Raising a lower bound a few operators at a time: 3 electrons in 5 orbitals of Be₂⁺ at 3.55 Å

Be₂⁺, with its nuclei 3.55 Å apart along z. We keep 3 electrons in 5 delocalized ROHF/cc-pVTZ orbitals of the doublet, named by their main parts, and freeze the other 4. Filled in the mean field: 1 = σ(Be1–Be2). Half filled: 2 = σ*(Be1–Be2). Empty: 3 = pz(Be1) − pz(Be2), 4 = px(Be2), 5 = pz(Be1) + pz(Be2).

Let a_p and b_p remove an up and a down electron from orbital p, and E_pq = a_p†a_q + b_p†b_q. Then H = Σ h_pq E_pq + ½ Σ (pq|rs) (E_pq E_rs − δ_qr E_ps) is defined by these rounded integrals, with h_pq = h_qp and (pq|rs) = (qp|rs) = (rs|pq). Any others are set to zero. That can drop small repulsion integrals, apart from their mean field, which we add to h. With that and the rounding, this H is only a model of the active space. Energies are in millihartree.
h11 = −998, h22 = −933, h33 = −828, h44 = −798, h55 = −780, h13 = −55, h25 = −48
(11|11) = 271, (11|22) = 256, (11|33) = 250, (11|44) = 249, (11|55) = 268, (22|22) = 259, (22|33) = 249, (22|44) = 248, (22|55) = 261, (33|33) = 257, (33|44) = 233, (33|55) = 263, (44|44) = 365, (44|55) = 245, (55|55) = 283
(12|12) = 99, (13|13) = 44, (14|14) = 35, (15|15) = 36, (23|23) = 48, (24|24) = 39, (25|25) = 42, (34|34) = 11, (35|35) = 102, (45|45) = 11
(11|13) = 31, (11|25) = 34, (22|13) = 4, (22|25) = 11, (33|13) = 5, (33|25) = 3, (44|12) = −99, (44|13) = 10, (44|15) = −17, (44|23) = 43, (44|25) = 18, (44|35) = −89, (55|13) = 20, (55|25) = 23
(12|15) = 19, (12|23) = −41, (12|35) = 93, (13|25) = 40, (14|24) = −36, (14|34) = −5, (14|45) = −7, (15|23) = 23, (15|35) = 11, (23|35) = −48, (24|34) = 9, (24|45) = 5, (34|45) = −8

E₀ is the lowest energy of this finite-basis H for 3 electrons with total spin 1/2. ⟨H⟩ is linear in the moments γ_pq = ⟨E_pq⟩ and Γ(pq|rs) = ⟨E_pq E_rs⟩ − δ_qr γ_ps, the spin-free one- and two-electron reduced density matrices (RDMs). As H is real, we can take the state to be real, with γ_pq = γ_qp and Γ(pq|rs) = Γ(rs|pq) = Γ(qp|sr). Minimizing ⟨H⟩ over all values of the moments that meet a chosen set of necessary conditions is a semidefinite program, and gives a lower bound (the variational 2-RDM method, or bootstrap).

Our operators are the excitations E_pq, the triplet excitations M_pq = √6 b_p†a_q, the singlet pairs S_pq = b_q a_p + b_p a_q, the triplet pairs T_pq = √6 a_q a_p, the hole pairs S† and T†, and c_p = √2 a_p and c†. The square roots only clear fractions. Averaging a state over all directions of its spin leaves γ and Γ unchanged, so we always do so, for trial states too. Then γ and Γ determine the averages of our operators' products. Normal ordering gives
⟨E_pq†E_rs⟩ = δ_pr γ_qs + Γ(qp|rs)
⟨M_pq†M_rs⟩ = 3δ_pr γ_qs − Γ(qp|rs) − 2Γ(qs|rp)
⟨S_pq†S_rs⟩ = Γ(pr|qs) + Γ(ps|qr)
⟨T_pq†T_rs⟩ = Γ(pr|qs) − Γ(ps|qr)

The N-representability conditions that we impose are:
- Sum rules, two for the number of electrons and one for the total spin: Σ γ_pp = 3, Σ_r Γ(pq|rr) = 2γ_pq and Σ Γ(pq|qp) = 0.
- Box bounds: 0 ≤ γ_pp ≤ 2, 0 ≤ Γ(pp|qq) ≤ 4, and any other γ is within ±1 and Γ within ±2.
- ⟨A†A⟩ ≥ 0 for each single operator A above.
- The square O†O has ⟨O†O⟩ ≥ 0 for every real combination O of the operators in a chosen basis, so that their moment matrix ⟨A†B⟩ is positive semidefinite. It has a block for each type of operator, and the constant 1 counts as type E. Complete blocks give the P (S, T), Q (S†, T†) and G (E, M) conditions.

This H is small enough to diagonalize, so we do that first. To make a trial state, we take the main kets of the exact lowest state, and optimize and round their amplitudes. This trial state, which we don't normalize, gives an upper bound. In its kets, pq creates the singlet pair a_p†b_q† + a_q†b_p†, pp creates a_p†b_p†, and a lone p creates a_p†.
ψ = 50|11 2⟩ − 7|33 2⟩ + 5|12 3⟩ − 5|44 1⟩ − 5|44 2⟩ − 4|11 5⟩ + 4|22 1⟩ − 4|23 1⟩ + 4|35 1⟩ − 3|55 2⟩
Its energy is U ≈ −2275.290, and its correlation energy, counted from its first ket, is 30. The orbitals hold 1.87, 0.98, 0.09, 0.04 and 0.02 electrons. By the gap we mean U minus the lower bound, and by a gain or loss a rise or fall of the lower bound. We also solve with complete blocks beforehand, and use that bound and E₀ to judge our progress and decide when to stop.

We start from 47 operators, and add 7 by a quick search that, after each solve, takes the candidate with the highest estimated gain per operator. That gives this basis:
Complete blocks: c, c†
Block E: 1, E11, E12, E15, E21, E22, E23, E33, E35, E44, E53, E55
Block M: M11, M12, M15, M21, M22, M23, M25, M33, M35, M44, M53, M55
Block S: all but S14, S15, S24, S25, S34 and S45
Block S†: S11†, S12†, S22†, S33†, S35†, S44†, S55†
Block T: T12, T35
Block T†: T12†, T35†
The bound is then −2449.4.

At each step we look for single operators or small groups that would rule out the current minimizer, and shortlist them, mainly by cheap estimates that use ψ. We try each candidate by solving again, and keep the one that raises the bound most per operator. Those that we show or work through are picked afterwards: the winner, and a sample that favours large gains and violations. Choices are made before rounding, and ties or very near ties are broken arbitrarily. Gains, losses and computed bounds follow from the rounded gaps, so a very small gain or loss shows as zero. Moments, matrix entries, weights and other diagnostics are each rounded from unrounded values, so they can disagree in the last digits, or show as zero when small. Numbers are computed in floating point unless they are called proved. Proved bounds are rounded outwards, and the windows between them come from the printed numbers, as do percentages. By the minimizer we mean the optimal moments, taken near their analytic centre if they aren't unique.

The dual solution is a certificate: it writes ⟨H⟩ as the bound plus nonnegative terms, such as weighted squares. A term's slack is its value in ψ, so the slacks add up to the gap and show where the bound, or ψ, falls short. In a tight certificate, an operator's square can therefore have a large weight only if the operator nearly annihilates ψ. A certificate's split into squares isn't unique, so squares that we quote in different places can come from different splits. In tables, O combines the new operators, and perhaps some already in the basis, so that its square has a negative average at the minimizer.

Step 1. The gap is 174.1. We try 30 candidates, and show 7.
The off-diagonal moments that lower the minimizer's energy most, relative to ψ, are γ25 = 0.57 (−0.09 in ψ; coefficient −96 in ⟨H⟩, counting every term with this moment), Γ(13|52) = −0.72 (0.01 in ψ; coefficient 80 in ⟨H⟩) and Γ(12|12) = −0.50 (0.00 in ψ; coefficient 99 in ⟨H⟩).
add | O | ⟨O†O⟩ | in ψ | gain
E14, E45 | E14 − 0.9 E45 | −3.3 | 0.06 | 26.8
M13 | M13 + M44 | −9.1 | 0.21 | 31.7
M31 | M44 + 0.8 M31 | −5.8 | 3.6 | 28.0
S15 | S15 − S44 | −8.0 | 0.11 | 63.9
S25 | S25 + S44 | −7.9 | 0.07 | 39.0
S13† | S13† + 0.8 S11† + 0.3 S33† | −0.47 | 0.22 | 0.5
S15† | S15† − 0.7 S44† | −3.4 | 2.1 | 30.6
We keep S15, which takes a singlet pair from σ(Be1–Be2) and pz(Be1) + pz(Be2). Since S15 takes an electron from the nearly empty pz(Be1) + pz(Be2), it nearly annihilates ψ, and its square averages to only 0.011 there. The new certificate has S15 in the square of S15 + 0.71 S23 − 0.14 S35 − 0.05 S44 + …, with weight 70, and its cross terms with S15 supply all of the coefficient −14 of Γ(14|54) in ⟨H⟩.

Step 2. The gap is 110.2. We try 28 candidates, and show 8.
Off the diagonal, the energy is lowered most by γ25 = 0.26 (−0.09 in ψ; coefficient −96 in ⟨H⟩), Γ(12|12) = −0.28 (0.00 in ψ; coefficient 99 in ⟨H⟩) and Γ(11|13) = −0.37 (−0.01 in ψ; coefficient 62 in ⟨H⟩).
The minimizer has γ25 = 0.26 (−0.09 in ψ; coefficient −96 in ⟨H⟩) and Γ(23|35) = 0.16 (−0.02 in ψ; coefficient −96 in ⟨H⟩). For A = E35, B = E23, C = E32 and D = E21,
⟨A†A⟩ = γ55 + Γ(35|53) = 0.14
⟨A†B⟩ = Γ(23|53) = 0.07, ⟨B†B⟩ = γ33 + Γ(23|32) = 0.36
⟨A†C⟩ = γ25 + Γ(23|35) = 0.42, ⟨B†C⟩ = Γ(23|23) = −0.05, ⟨C†C⟩ = γ22 + Γ(23|32) = 0.93
⟨A†D⟩ = Γ(12|35) = −0.10, ⟨B†D⟩ = γ13 + Γ(12|23) = 0.36, ⟨C†D⟩ = Γ(12|32) = 0.03, ⟨D†D⟩ = γ11 + Γ(12|21) = 0.84
So O = A − 0.4B − 0.4C + 0.3D has ⟨O†O⟩ = −0.14, against 0.31 in ψ.
Adding E32 gains 3.0.
Other candidates:
add | O | ⟨O†O⟩ | in ψ | gain
E24, E45 | E24 + E45 | −3.8 | 0.05 | 19.0
E25 | E25 − 0.3 E22 | −0.17 | 0.16 | 2.2
M13 | M13 + M44 | −8.9 | 0.21 | 23.0
M24, M45 | M24 − M45 | −11 | 0.2 | 18.7
M31 | M44 + 0.7 M31 | −4.6 | 2.7 | 24.0
S25 | S25 + S44 | −7.9 | 0.07 | 36.5
S25† | S25† + 0.7 S44† | −2.9 | 2.9 | 15.4
We keep S25, which takes a singlet pair from σ*(Be1–Be2) and pz(Be1) + pz(Be2). Since S25 takes an electron from the nearly empty pz(Be1) + pz(Be2), it nearly annihilates ψ, and its square averages to only 0.0032 there. The new certificate has S25 in the square of S25 + 0.83 S13 − 0.2 S33 + 0.05 S44 + …, with weight 49, and its cross terms with S25 supply all of the coefficient 10 of Γ(24|54) in ⟨H⟩.

Step 3. The gap is 73.7. We try 24 candidates, and show 7.
Off the diagonal, the energy is lowered most by Γ(12|12) = −0.34 (0.00 in ψ; coefficient 99 in ⟨H⟩), γ25 = 0.18 (−0.09 in ψ; coefficient −96 in ⟨H⟩), Γ(14|42) = 0.32 (−0.01 in ψ; coefficient −72 in ⟨H⟩) and Γ(13|25) = −0.36 (−0.07 in ψ; coefficient 80 in ⟨H⟩).
The minimizer has Γ(14|43) = 2 (0.00 in ψ; coefficient −10 in ⟨H⟩), Γ(11|44) = 0.14, Γ(13|44) = 0.12, Γ(14|41) = −0.14, Γ(33|44) = 0 and Γ(34|43) = 0. For O = S14 − S34,
⟨O†O⟩ = [Γ(11|44) + Γ(14|41)] + [Γ(33|44) + Γ(34|43)] − 2[Γ(13|44) + Γ(14|43)] = 0.00 + 0.00 − 4.24 = −4.24, against 0.01 in ψ.
Adding S14 and S34 gains 19.0, though neither helps alone.
Other candidates:
add | O | ⟨O†O⟩ | in ψ | gain
E14, E34 | E14 − E34 | −3.8 | 0.06 | 19.2
M13 | M13 + M44 | −7.5 | 0.21 | 20.8
M31 | M44 + 0.6 M31 | −3.0 | 2.0 | 21.8
S14†, S34† | S14† − 0.8 S34† | −2.3 | 1.3 | 14.2
T14, T34 | T34 + 0.9 T14 | −3.1 | 0.02 | 11.9
T23 | T23 − 0.7 T35 − 0.4 T12 | −0.70 | 0.28 | 2.0
We keep M31, which moves an electron from σ(Be1–Be2) to pz(Be1) − pz(Be2) and flips its spin. The new certificate has M31 in the square of M44 + 0.52 M12 + 0.4 M33 + 0.11 M31 + …, with weight 23, and its cross terms with M31 supply all of the coefficient −10 of Γ(14|43) in ⟨H⟩.

If a square averages to −v at the minimizer, forcing it up to zero should raise the bound by about kv²/2, where k is its stiffness. A new operator often gains more than that, since it allows other squares too. One extra solve gives the stiffness of every square: 1/k = gᵀ(∇²Φ)⁻¹g, where g is the gradient of that average with respect to the independent moments, and Φ = −μ Σ log det is the interior-point solver's barrier, summed over the blocks and scalar inequalities, at the central path's point with μ = gap/200. These estimates can be a poor guide, so we leave them out at steps where box bounds account for much of the gap, and out of a step's table, or its set of worked examples, if that has an estimate far above the gap.

Step 4. The gap is 51.9. We try 24 candidates, and show 12.
Terms with most slack, taking at most one from each block: the square of E44 + 0.99 E23 − 0.99 E12 − 0.84 E53 + … with weight 42 has 15; the square of S25 + S13 + 0.64 S33 + 0.57 S55 + … with weight 21 has 12; the square of T35 + 0.26 T12 with weight 32 has 6.
(a) The minimizer has Γ(14|42) = 0.34 (−0.01 in ψ; coefficient −72 in ⟨H⟩), Γ(11|44) = 0.15, Γ(12|44) = 0.06, Γ(14|41) = −0.15, Γ(22|44) = 0.17 and Γ(24|42) = −0.17. For O = S14 − S24,
⟨O†O⟩ = [Γ(11|44) + Γ(14|41)] + [Γ(22|44) + Γ(24|42)] − 2[Γ(12|44) + Γ(14|42)] = 0.00 + 0.00 − 0.80 = −0.80, against 0 in ψ.
Adding S14 and S24 would give the enlarged matrix the lowest eigenvalue −0.40, whose eigenvector's square has stiffness 140, which suggests a gain of 11. They gain 10.2, though neither helps alone.
(b) The minimizer has Γ(25|33) = −0.12 (−0.02 in ψ; coefficient 6 in ⟨H⟩) and Γ(23|35) = 0.08 (−0.02 in ψ; coefficient −96 in ⟨H⟩). For A = T23, B = T35 and C = T12,
⟨A†A⟩ = Γ(22|33) − Γ(23|32) = 0
⟨A†B⟩ = Γ(23|35) − Γ(25|33) = 0.21, ⟨B†B⟩ = Γ(33|55) − Γ(35|53) = 0.15
⟨A†C⟩ = Γ(12|23) − Γ(13|22) = 0.32, ⟨B†C⟩ = Γ(13|25) − Γ(15|23) = −0.56, ⟨C†C⟩ = Γ(11|22) − Γ(12|21) = 2.16
So O = A − 0.9B − 0.3C has ⟨O†O⟩ = −0.56, against 0.15 in ψ.
Adding T23 would give eigenvalue −0.30 and stiffness 35, so we expect 1.6. It gains 2.6.
(c) The minimizer has Γ(25|44) = 0.44 (0.00 in ψ; coefficient 36 in ⟨H⟩), γ44 = 0.17, γ55 = 0.09, Γ(25|52) = 0.02 and Γ(44|44) = 0.02. For O = E25 − 0.9 E44,
⟨O†O⟩ = [γ55 + Γ(25|52)] + 0.81[γ44 + Γ(44|44)] − 1.8Γ(25|44) = 0.11 + 0.15 − 0.79 = −0.53, against 0.078 in ψ.
Adding E25 would give eigenvalue −0.33 and stiffness 49, so we expect 2.7. It gains 4.2.
Gains from other candidates: E13, E25 and E52 → 10.2; E25, E31 and E52 → 8.3; E32 → 2.6; M32 → 3.6; M51 → 0.5; S23† → 0.4; T13 → 0.0; T24 and T45 → 6.6; T25 → 0.1.
We keep S14 and S24. The new certificate has S14 in the square of S24 − 0.82 S14, with weight 44, and its cross terms with S14 supply all of the coefficient −72 of Γ(14|42) in ⟨H⟩.

Step 5. The gap is 41.7. We try 26 candidates, and show 6.
Off the diagonal, the energy is lowered most by Γ(13|25) = −0.43 (−0.07 in ψ; coefficient 80 in ⟨H⟩), γ25 = 0.14 (−0.09 in ψ; coefficient −96 in ⟨H⟩), Γ(11|13) = −0.27 (−0.01 in ψ; coefficient 62 in ⟨H⟩) and Γ(12|21) = −0.99 (−0.87 in ψ; coefficient 99 in ⟨H⟩).
The minimizer has Γ(13|44) = 0.37 (0.00 in ψ; coefficient 20 in ⟨H⟩) and Γ(25|44) = 0.25 (0.00 in ψ; coefficient 36 in ⟨H⟩). For A = E44, B = E13, C = E25 and D = E31,
⟨A†A⟩ = γ44 + Γ(44|44) = 0.10
⟨A†B⟩ = Γ(13|44) = 0.37, ⟨B†B⟩ = γ33 + Γ(13|31) = 0.22
⟨A†C⟩ = Γ(25|44) = 0.25, ⟨B†C⟩ = Γ(13|52) = −0.04, ⟨C†C⟩ = γ55 + Γ(25|52) = 0.09
⟨A†D⟩ = Γ(13|44) = 0.37, ⟨B†D⟩ = Γ(13|13) = −0.46, ⟨C†D⟩ = Γ(13|25) = −0.43, ⟨D†D⟩ = γ11 + Γ(13|31) = 1.68
So O = A − 0.8B − 0.8C − 0.5D has ⟨O†O⟩ = −1.4, against 0.32 in ψ.
Adding E13, E25 and E31 would give eigenvalue −0.61 and stiffness 18, so we expect 3.3. They gain 11.4, and separately they gain 1.9, 2.5 and 0.6.
Other candidates:
add | lowest eigenvector of the enlarged matrix | eigenvalue −v | eigenvector's square in ψ | k | kv²/2 | gain
E32 | 0.8 E12 + 0.4 E35 − 0.4 E32 + 0.2 E15 + … | −0.14 | 0.049 | 64 | 0.6 | 3.9
M13 | 0.8 M13 − 0.5 M11 + 0.2 M44 + 0.2 M33 + … | −0.44 | 0.068 | 5.3 | 0.5 | 1.8
M32 | 0.6 M15 + 0.6 M35 − 0.4 M33 − 0.3 M32 + … | −0.20 | 0.18 | 68 | 1.4 | 2.6
M52 | 0.6 M15 − 0.5 M55 − 0.3 M12 + 0.1 M52 + … | −0.030 | 0.12 | 150 | 0.1 | 0.2
S45 | 0.7 S45 − 0.7 S24 − 0.2 S14 | −0.11 | 0.006 | 220 | 1.3 | 3.0
We keep E32, which moves an electron from σ*(Be1–Be2) to pz(Be1) − pz(Be2). To see why E12 and E32 go together, note that E12|12 3⟩ = 2 E32|11 2⟩ and E12|23 1⟩ = −E32|11 2⟩. In ψ, |12 3⟩, |23 1⟩ and |11 2⟩ have amplitudes 5, −4 and 50, so they cancel in E12 − 0.28 E32. Its square averages to 0.024 in ψ, against 0.11 for E12 alone. The new certificate has E32 in the square of E44 − 0.87 E35 − 0.85 E12 + 0.76 E23 + 0.15 E32 + …, with weight 48, and its cross terms with E32 supply 11 of the coefficient 48 of Γ(23|23) in ⟨H⟩.

Step 6. The gap is 37.8. We try 24 candidates, and show 10.
Terms with most slack: the square of E12 − 0.93 E44 + 0.84 E35 − 0.82 E23 + … with weight 48 has 9; the square of S13 + 0.59 S25 + 0.49 S55 + 0.43 S33 + … with weight 34 has 8; the square of T35 + 0.21 T12 with weight 34 has 4.2.
(a) The minimizer has γ13 = 0.21 (−0.01 in ψ; coefficient −110 in ⟨H⟩), Γ(11|13) = −0.22 (−0.01 in ψ; coefficient 62 in ⟨H⟩), γ11 = 1.65 (1.87 in ψ), γ33 = 0.16, Γ(11|11) = 1.49, Γ(11|33) = 0.08 and Γ(13|31) = −0.01. For O = M13 − 0.9 M11,
⟨O†O⟩ = [3γ33 − 2Γ(11|33) − Γ(13|31)] + 0.81[3γ11 − 3Γ(11|11)] − 1.8[3γ13 − 3Γ(11|13)] = 0.33 + 0.39 − 2.32 = −1.60, against 0.37 in ψ.
Adding M13 would give eigenvalue −1.1 and stiffness 7.9, so we expect 4.8. It gains 6.7.
(b) The minimizer has Γ(13|44) = 0.55 (0.00 in ψ; coefficient 20 in ⟨H⟩), γ44 = 0.06 and Γ(44|44) = 0.05. For O = E13 − E44,
⟨O†O⟩ = [γ33 + Γ(13|31)] + [γ44 + Γ(44|44)] − 2Γ(13|44) = 0.15 + 0.11 − 1.10 = −0.84, against 0.11 in ψ.
Adding E13 would give eigenvalue −0.46 and stiffness 23, so we expect 2.4. It gains 3.9.
Gains from other candidates: E13, E25 and E31 → 14.2; E13 and E31 → 5.5; E52 → 1.7; M51 → 0.3; S34 → 3.8; S13† → 4.8; T23 → 1.3; T25 → 0.1.
We keep M13, which moves an electron from pz(Be1) − pz(Be2) to σ(Be1–Be2) and flips its spin. Note that M13|33 2⟩ = −M31|11 2⟩. These kets have amplitudes −7 and 50 in ψ, so they cancel in M13 − 0.14 M31. Its square averages to 0.11 in ψ, against 0.21 for M13 alone. The new certificate has M13 in the square of M13 + 0.49 M33 + 0.47 M55 − 0.25 M11 − 0.19 M31 + …, with weight 11, and its cross terms with M13 supply −17 of the coefficient −110 of γ13 in ⟨H⟩.

Step 7. The gap is 31.1. We try 25 candidates, and show 11.
Slack in each block or other part of the certificate, leaving out any that rounds to zero: single operators 1.6, E 12.7, M 1.9, S 7.3, S† 3.5, T 4.1.
(a) The minimizer has Γ(15|23) = 0.23 (−0.07 in ψ; coefficient 46 in ⟨H⟩) and Γ(12|15) = −0.11 (0.00 in ψ; coefficient 38 in ⟨H⟩). For A = E23, B = E15, C = E21 and D = E51,
⟨A†A⟩ = γ33 + Γ(23|32) = 0.1504
⟨A†B⟩ = Γ(15|32) = 0.0344, ⟨B†B⟩ = γ55 + Γ(15|51) = 0.115
⟨A†C⟩ = γ13 + Γ(12|23) = 0.2007, ⟨B†C⟩ = Γ(12|15) = −0.106, ⟨C†C⟩ = γ11 + Γ(12|21) = 0.644
⟨A†D⟩ = Γ(15|23) = 0.226, ⟨B†D⟩ = Γ(15|15) = −0.110, ⟨C†D⟩ = Γ(12|51) = 0.049, ⟨D†D⟩ = γ11 + Γ(15|51) = 1.63
So O = A − 0.8B − 0.4C − 0.2D has ⟨O†O⟩ = −0.0090, against 0.11 in ψ.
Adding E51 would give eigenvalue −0.030 and stiffness 1100, so we expect 0.5. It gains 1.8.
(b) The minimizer has Γ(25|44) = 0.28 (0.00 in ψ; coefficient 36 in ⟨H⟩), Γ(22|44) = 0.04, Γ(24|42) = −0.04, Γ(24|45) = −0.16, Γ(44|55) = 0 and Γ(45|54) = 0. For O = S24 − S45,
⟨O†O⟩ = [Γ(22|44) + Γ(24|42)] + [Γ(44|55) + Γ(45|54)] − 2[Γ(24|45) + Γ(25|44)] = 0.00 + 0.00 − 0.24 = −0.24, against 0.009 in ψ.
Adding S45 would give eigenvalue −0.12 and stiffness 190, so we expect 1.4. It gains 3.1.
(c) For O = T45 + 0.9 T24,
⟨O†O⟩ = [Γ(44|55) − Γ(45|54)] + 0.81[Γ(22|44) − Γ(24|42)] + 1.8[Γ(24|45) − Γ(25|44)] = 0.00 + 0.06 − 0.79 = −0.73, against 0.022 in ψ.
Adding T24 and T45 would give eigenvalue −0.40 and stiffness 34, so we expect 2.7. They gain 3.9, though neither helps alone.
Gains from other candidates: E13, E25 and E31 → 9.5; E13, E25 and E52 → 8.5; E25 → 3.2; E52 → 1.7; M32 → 1.8; S34 → 0.5; S15† → 1.1; T13 → 0.1.
We keep E25, which moves an electron from pz(Be1) + pz(Be2) to σ*(Be1–Be2). Note that E25|11 5⟩ = |11 2⟩. These kets have amplitudes −4 and 50 in ψ, so they cancel in E25 + 0.08. Its square averages to 0.012 in ψ, against 0.020 for E25 alone. The new certificate has E25 in the square of E44 − 0.63 E35 − 0.52 E25 − 0.1 + …, with weight 20.

Step 8. The gap is 27.85. We try 23 candidates, and show 13.
Terms with most slack: the square of E12 − 0.99 E44 + 0.8 E35 + 0.72 E53 + … with weight 48 has 9; the square of T35 + 0.23 T12 with weight 26 has 3.8; the square of S35 + 0.79 S15 − 0.79 S44 − 0.62 S55 + … with weight 22 has 3.5.
(a) The minimizer has Γ(13|44) = 0.22 (0.00 in ψ; coefficient 20 in ⟨H⟩) and Γ(13|25) = −0.43 (−0.07 in ψ; coefficient 80 in ⟨H⟩). For A = E13, B = E44, C = E52 and D = E31,
⟨A†A⟩ = γ33 + Γ(13|31) = 0.11
⟨A†B⟩ = Γ(13|44) = 0.22, ⟨B†B⟩ = γ44 + Γ(44|44) = 0.12
⟨A†C⟩ = Γ(13|25) = −0.43, ⟨B†C⟩ = Γ(25|44) = 0.07, ⟨C†C⟩ = γ22 + Γ(25|52) = 1.10
⟨A†D⟩ = Γ(13|13) = −0.35, ⟨B†D⟩ = Γ(13|44) = 0.22, ⟨C†D⟩ = Γ(13|52) = −0.04, ⟨D†D⟩ = γ11 + Γ(13|31) = 1.65
So O = A − 0.7B + 0.4C + 0.3D has ⟨O†O⟩ = −0.51, against 0.19 in ψ.
Adding E13, E31 and E52 would give eigenvalue −0.41 and stiffness 32, so we expect 2.7. They gain 9.01, and separately they gain 1.31, 2.84 and 0.20.
(b) The minimizer has Γ(13|44) = 0.22 (0.00 in ψ; coefficient 20 in ⟨H⟩), γ11 = 1.65, γ33 = 0.11, γ44 = 0.06, Γ(13|13) = −0.35, Γ(13|31) = 0.00 and Γ(44|44) = 0.06. For O = E13 − 0.9 E44 + 0.3 E31,
⟨O†O⟩ = [γ33 + Γ(13|31)] + 0.81[γ44 + Γ(44|44)] + 0.09[γ11 + Γ(13|31)] − 2.34Γ(13|44) + 0.6Γ(13|13) = 0.11 + 0.10 + 0.15 − 0.51 − 0.21 = −0.36, against 0.11 in ψ.
Adding E13 and E31 would give eigenvalue −0.32 and stiffness 27, so we expect 1.4. They gain 6.27, and separately they gain 1.31 and 2.84.
Gains from other candidates: E13 → 1.31; E13 and E52 → 5.29; E51 → 1.31; M14, M34 and M54 → 0.49; M32 → 0.56; S34 → 1.49; S45 → 0.91; S23† → 0.15; T14 and T34 → 1.12; T15 → 1.86; T15 and T23 → 3.41.
We keep E13 and E31.

Step 9. The gap is 21.58. We try 15 candidates, and show 7.
(a) The minimizer has Γ(13|44) = 0.033 (0.000 in ψ; coefficient 20 in ⟨H⟩), Γ(11|44) = 0.019, Γ(14|41) = −0.019, Γ(14|43) = −0.007, Γ(33|44) = 0 and Γ(34|43) = 0. For O = S14 − S34,
⟨O†O⟩ = [Γ(11|44) + Γ(14|41)] + [Γ(33|44) + Γ(34|43)] − 2[Γ(13|44) + Γ(14|43)] = 0.000 + 0.000 − 0.052 = −0.052, against 0.0089 in ψ.
Adding S34 would give eigenvalue −0.030 and stiffness 520, so we expect 0.23. It gains 0.62.
(b) The minimizer has Γ(13|25) = −0.37 (−0.07 in ψ; coefficient 80 in ⟨H⟩), γ11 = 1.70, γ22 = 1.07, γ33 = 0.087, Γ(13|13) = −0.24, Γ(13|31) = −0.006, Γ(13|52) = 0.03 and Γ(25|52) = 0.04. For O = E13 + 0.3 E52 + 0.1 E31,
⟨O†O⟩ = [γ33 + Γ(13|31)] + 0.09[γ22 + Γ(25|52)] + 0.01[γ11 + Γ(13|31)] + 0.6Γ(13|25) + 0.2Γ(13|13) + 0.06Γ(13|52) = 0.081 + 0.100 + 0.017 − 0.222 − 0.048 + 0.002 = −0.070, against 0.055 in ψ.
Adding E52 would give eigenvalue −0.092 and stiffness 660, so we expect 2.8. It gains 2.74.
(c) The minimizer has Γ(13|25) = −0.37 (−0.07 in ψ; coefficient 80 in ⟨H⟩) and Γ(15|23) = 0.14 (−0.07 in ψ; coefficient 46 in ⟨H⟩). For A = T15, B = T35 and C = T12,
⟨A†A⟩ = Γ(11|55) − Γ(15|51) = 0
⟨A†B⟩ = Γ(13|55) − Γ(15|53) = −0.02, ⟨B†B⟩ = Γ(33|55) − Γ(35|53) = 0.09
⟨A†C⟩ = Γ(11|25) − Γ(12|51) = −0.32, ⟨B†C⟩ = Γ(13|25) − Γ(15|23) = −0.51, ⟨C†C⟩ = Γ(11|22) − Γ(12|21) = 2.76
So O = A + 0.8B + 0.3C has ⟨O†O⟩ = −0.16, against 0.14 in ψ.
Adding T15 would give eigenvalue −0.10 and stiffness 160, so we expect 0.80. It gains 1.06.
Gains from other candidates: E51 → 1.75; M32 → 0.28; S23† → 0.78; T25 → 0.04.
We keep E52, which moves an electron from σ*(Be1–Be2) to pz(Be1) + pz(Be2). The new certificate has E52 in the square of E13 + 0.62 E25 − 0.31 E44 + 0.28 E52 + …, with weight 32, and its cross terms with E52 supply 18 of the coefficient 80 of Γ(13|25) in ⟨H⟩.

Step 10. The gap is 18.84. We try 15 candidates.
Terms with most slack: the square of E35 + 0.87 E12 − 0.67 E44 − 0.58 E23 + … with weight 71 has 6.1; the square of S12† − 0.19 S22† + 0.12 S35† − 0.11 S11† + … with weight 28 has 3.1.
Off the diagonal, the energy is lowered most by Γ(13|25) = −0.30 (−0.07 in ψ; coefficient 80 in ⟨H⟩), Γ(12|21) = −0.99 (−0.87 in ψ; coefficient 99 in ⟨H⟩), Γ(35|44) = 0.05 (0.00 in ψ; coefficient −178 in ⟨H⟩) and Γ(12|12) = −0.08 (0.00 in ψ; coefficient 99 in ⟨H⟩).
As a check, we then solve for each operator not yet in block E, with these gains: E14 → 0.00; E24 → 0.00; E34 → 0.00; E41 → 0.00; E42 → 0.00; E43 → 0.00; E45 → 0.00; E51 → 1.17; E54 → 0.00.
And for each not yet in block M: M14 → 0.00; M24 → 0.00; M32 → 0.07; M34 → 0.00; M41 → 0.00; M42 → 0.00; M43 → 0.00; M45 → 0.00; M51 → 0.04; M52 → 0.11; M54 → 0.00.
And for each not yet in block S: S34 → 0.47; S45 → 0.09.
And for each not yet in block S†: S13† → 0.12; S14† → 0.00; S15† → 0.07; S23† → 0.88; S24† → 0.00; S25† → 0.01; S34† → 0.00; S45† → 0.00.
And for each not yet in block T: T13 → 0.03; T14 → 0.00; T15 → 0.89; T23 → 0.00; T24 → 0.00; T25 → 0.00; T34 → 0.00; T45 → 0.00.
The best of these is also the best of our candidates. We keep E51, which moves an electron from σ(Be1–Be2) to pz(Be1) + pz(Be2).

Steps 11 to 15, showing only what we keep:
step | gap | add | O | ⟨O†O⟩ | in ψ | gain
11 | 17.67 | S23† | S12† − 0.2 S23† + 0.1 S35† | −0.029 | 0.038 | 1.11
12 | 16.56 | T15 | T15 + 0.1 T12 | −0.042 | 0.015 | 0.84
13 | 15.72 | T13, T23, T25 | T25 + 0.6 T13 + 0.5 T23 | −0.088 | 0.052 | 1.92
14 | 13.80 | T34, T45 | T45 + 0.9 T34 | −0.11 | 0 | 1.28
15 | 12.52 | S34 | S24 + S34 | −0.057 | 0.0089 | 0.72

With 20 operators added, the bound is −2287.09 and the gap is 11.80. We stop here, because little is left to gain in this way.

To judge what completing one block would gain, we can add up kv²/2 over the negative eigenvectors that it would have at the last minimizer:
block | lowest eigenvalue | Σ kv²/2 | gain
E | −0.0054 | 0.01 | 0.02
M | −0.013 | 0.03 | 0.06
S | −0.019 | 0.19 | 0.48
S† | −0.012 | 0.06 | 0.17
T | −0.035 | 0.28 | 0.57
T† | 0.28 | 0 | 0.00
Completing every block, which gives all of P, Q and G, would leave a gap of 10.30. Adding the T1 and T2 conditions as well, ⟨O†O + OO†⟩ ≥ 0 for every cubic O, would leave 2.015.

Every eigenstate is also stationary, with ⟨[H, E_pq]⟩ = 0, which is linear in the same moments.
This is what the most violated of these conditions would have gained at step 6, where the gap was 37.8 and our choice gained 6.7:
condition | value at the minimizer | gain
⟨[H, E12]⟩ = 0 | −16 | 0.6
⟨[H, E13]⟩ = 0 | −27 | 0.5
⟨[H, E15]⟩ = 0 | 11 | 0.1
⟨[H, E25]⟩ = 0 | −24 | 0.8
⟨[H, E35]⟩ = 0 | 16 | 2.4
Imposing them for all p and q gains 2.8 at that step, 0.03 with the final basis, and 0.00 with complete blocks.

The sum-of-squares certificate for the conditions that we chose, rounded to rational numbers and verified in exact arithmetic, proves E₀ ≥ −2287.10. These are some of its main squares:
weight | operator | slack
93 | S35 − 0.32 S23 + 0.29 S12 − 0.1 S25 + … | 0.2
71 | S44 − 0.22 S12 + 0.13 S22 + 0.11 S11 + … | 0.3
53 | E12 + 0.69 E35 − 0.62 E44 − 0.48 E23 + … | 4.3
37 | S12† + 0.22 S11† + 0.2 S22† − 0.2 S23† + … | 1.1
32 | S55 + 0.66 S33 + 0.22 S22 + 0.2 S11 + … | 0.3
19 | E25 + 0.93 E13 − 0.5 E23 − 0.7 + … | 1.3
Note that S35|35 1⟩ = −2 S12|11 2⟩. These kets have amplitudes 4 and 50 in ψ, so they cancel in S35 + 0.16 S12. Its square averages to 0.0019 in ψ, against 0.023 for S35 alone.

With the trial state, we have proved −2287.10 ≤ E₀ ≤ −2275.28, a window of 11.82, or 39% of ψ's correlation energy. Our earlier diagonalization gave E₀ ≈ −2276.67, so the lower bound is off by 10.43 and the upper by 1.39.